Slowest relaxation of a stirred mixture of 4 species

N particles react by
2A ⇌ A + B, k = 9 forward, 3 back
A + B ⇌ 2B, k = 9 forward, 3 back
A + B ⇌ B + C, k = 2 forward, 1 back
A + C ⇌ A + D, k = 3 forward, 2 back
A + D ⇌ B + D, k = 3 forward, 1 back
B + C ⇌ 2D, k = 3 forward, 2 back
B + D ⇌ C + D, k = 4 forward, 6 back
at rates k·nn′/N, or k·n(n − 1)/N for like reactants. Bound the master equation's least nonzero decay rate Δ, over all compositions, as N → ∞.

All bounds are rounded outwards (lower ones down, upper ones up). The percentage width comes from the printed bounds.

Write dp/dt = −Hp/N. Detailed balance holds at A:B:C:D = 1:3:2:3, so H is similar to a sum of positive terms hᵢⱼ, one for each pair of particles. Two particles: H = [[18,−3,0,0,0], [−18,14,−6,−1,0], [0,−9,6,0,0], [0,−2,0,4,−4], [0,0,0,−3,4]] on AA,AB,BB,BC,DD; H = [[3,−2,0,0], [−3,5,−1,0], [0,−3,5,−6], [0,0,−4,6]] on AC,AD,BD,CD; and H = 0 on any other pair. So a pair term has norm at most 24.849.

Upper bounds. The fractions obey a′ = −9a² − 8ab − 3ad + 3b² + bc + bd, b′ = 9a² + 6ab + 3ad − 3b² − 3bc − 5bd + 6cd + 2d², c′ = 2ab − 3ac + 2ad − 4bc + 4bd − 6cd + 2d², d′ = 3ac − 2ad + 6bc − 4d². Near an equilibrium, linear observables are eigenfunctions up to an error of order 1/√N, so each nonzero eigenvalue x of the linearized dynamics is at least Δ. Among the species present, its matrix is minus the Jacobian. For absent species it is instead minus the rate matrix of one such particle in that background, which counts as lost when a reaction leaves two of them. For example, by composition A:B:C:D,
0:0:1:0 has [[3,0,0,0], [0,4,0,0], [0,0,0,0], [0,0,0,6]], x(x − 3)(x − 4)(x − 6) = 0, so Δ ≤ 3.
1:3:2:3 has [[51,−15,−3,0], [−45,33,−9,−12], [−6,−6,33,−14], [0,−12,−21,26]]/9, x(27x³ − 429x² + 2104x − 3144) = 0, so Δ ≤ 2.873.

Lower bounds. H² sums products of pair terms that coincide (≥ 0), share one particle (T) or are disjoint (R ≥ 0). If T + tR ≥ κH for n particles and some fixed t, averaging over the n-subsets of N particles gives T + tR(n − 3)/(N − 3) ≥ κH(N − 2)/(n − 2). For large N the left side is at most H², so Δ ≥ κ/(n − 2).

Lower bounds on Δ as n grows. Knabe's version uses only the n-particle gap ε and the pair term's norm, and the other columns are κ/(n − 2):
n | largest matrix | gap ε of H ≥ | Knabe (ε − 24.849)/(n − 2) | t = 0 | t = 1 | t = 100 | seconds
3 | 19 | 0.8353 | none | fails (≈ −4.6) | fails (≈ −4.6) | fails (≈ −4.6) | 0.02
4 | 34 | 2.032 | none | fails (≈ −2.4) | fails (≈ −1.8) | 1.72 | 0.03
5 | 55 | 3.651 | none | fails (≈ −1.5) | fails (≈ −0.65) | 2.49 | 0.03
7 | 119 | 8.18 | none | fails (≈ −0.70) | 0.507 | 2.819 | 0.06
10 | 285 | 18.17 | none | fails (≈ −0.18) | 1.56 | 2.856 | 0.3

So 2.856 ≤ Δ ≤ 2.873, a width of 0.59% of the upper bound. A worst state (uncertified) at n = 10, t = 100 has mean composition 13:33:22:32%, against 11:33:22:33% (100% in all before rounding) for the best equilibrium above.